Jaynes–Cummings–Hubbard model on the nbo net at filling 1

Each site of the infinite nbo net (the face and edge centres of a cubic lattice, with square-planar bonds) holds any number of photons a, and one two-level atom with lowering operator σ, so that n = a†a + σ†σ counts excitations. A site has 4 neighbours.
H = −Σ_⟨ij⟩ K_ij + Σ u_i, with K_ij = a_i†a_j + h.c. and u = −30σ†σ − 30(a†σ + σ†a).
Bound e, the lowest energy per site at mean density ⟨n⟩ = 1.

Bounds and percentage ranges are rounded outwards (lower ends down, upper ends up), and the tail's coefficients down. Gaps and other percentages come from the printed numbers.

Anderson's bound writes H as a sum of overlapping cluster Hamiltonians h, each at least its lowest level. A chemical potential handles the density: replacing u by v = u + 16.5n shifts e by 16.5. Each h conserves N = Σ n, so small N can be diagonalized (levels at or near the minimum are rounded down, to certified floors). For the tail of large N, h is bounded by a sum of one-site floors, since ±K_ij ≤ n_i + n_j, and a tangent to the lower polariton, −15 − √(225 + 900n), gives u ≥ −3125/76 − (180/19)n.
A bond has h = −K₁₂ + ¼(v₁ + v₂). On |σ, σ⟩, |a, σ⟩, |a, a⟩, |aσ, 0⟩, |a², 0⟩ (symmetrized) it is [−27/4, −(15/2)√2, 0, 0, 0; −(15/2)√2, 3/4, −(15/2)√2, −1, 0; 0, −(15/2)√2, 33/4, 0, −2; 0, −1, 0, 3/4, −(15/2)√2; 0, 0, −2, −(15/2)√2, 33/4]. For N = 0…6 the lowest levels are 0, −8.2989, −16.09608, −16.0905, −15.6928, −15.003, −14.0949. For whole n the floor is (115/152)n − 10.28 ≥ 0.7n − 10.28 on each end, so h ≥ 0.7N − 20.56, which is at least −15.66 from N = 7 on. So e ≥ −16.5 + 2 × (−16.09608) ≥ −48.6922.

Trial states bound e from above. The best Gutzwiller product of one-site states that was found has n = 1. On-site energy −48.541 and hopping 0 give e ≤ −48.5410. Products of clusters of 2 sites, holding 1/4 of the bonds, give −48.5504. Those of 4 sites, holding 3/8 of the bonds, give −48.5552. A pair gas starts from n = 1 everywhere, each site in its lowest state, with energy −48.541. Exciting a bond to the normalized first-order correction to its two sites costs Δ = 37.16, with matrix element τ = 0.8378. Let ψ be the square root of a distribution that excites disjoint bonds with weight y² each, y = 0.022. As ψ ≥ 0 and no off-diagonal element of H is positive, other hops can be dropped, and a bond that is excited with probability w adds at most w(Δ − 2τ/y). The monomer–dimer recursion gives w ≥ 0.0004823. With 2 bonds per site that adds at most −0.0376, so e ≤ −48.5786.

In the table, a cluster's bonds first have equal weights within a class, each with its share of its ends. Then each u, n and bond gets its own weight. The chemical potential is optimized for every entry. Sectors up to the listed N are certified one by one, on symmetric states, which hold the lowest level by Perron–Frobenius. A star is all the bonds at one site. An asterisk means that the tail's floor is reached, so a higher N could do better. Gaps from the reweighted bounds to −48.5786 are relative to T = 0.0735, the size of the retained hopping energy in the pair gas.
clusters | sites | N ≤ | states in the largest sector | e ≥ (equal) | e ≥ (reweighted) | gap | seconds
bonds | 2 | 18 | 37 | −48.6922 | −48.6922 | 155% | 0.07
pairs of adjacent bonds | 3 | 11 | 254 | −48.6461 | −48.6260* | 64% | 0.4
stars | 5 | 22 | 17006 | −48.6029 | −48.5862* | 10% | 9

For the stars, leaving the weights of n or of u unoptimized gives −48.5962 or −48.6026. With all weights free, also making equivalent sites agree on every P(n) up to n = 4 gives −48.5844. Thus −48.5844 ≤ e ≤ −48.5786, and the Gutzwiller bound is too high by 51% to 60% of T.

With the hopping scaled by s, using reweighted pairs of adjacent bonds (the Gutzwiller bound stays at −48.541):
s | e ≥
1/4 | −48.5462
1/2 | −48.5616
3/4 | −48.5879
5/4 | −48.6754 (limited by the tail)
3/2 | −48.7389 (limited by the tail)
2 | −48.9096 (limited by the tail)
As e is concave in s, the true hopping energy at s = 1 is at least (−48.7389 + 48.5786)/0.5 = −0.3206 and at most (−48.5786 + 48.5462)/0.75 = −0.0432.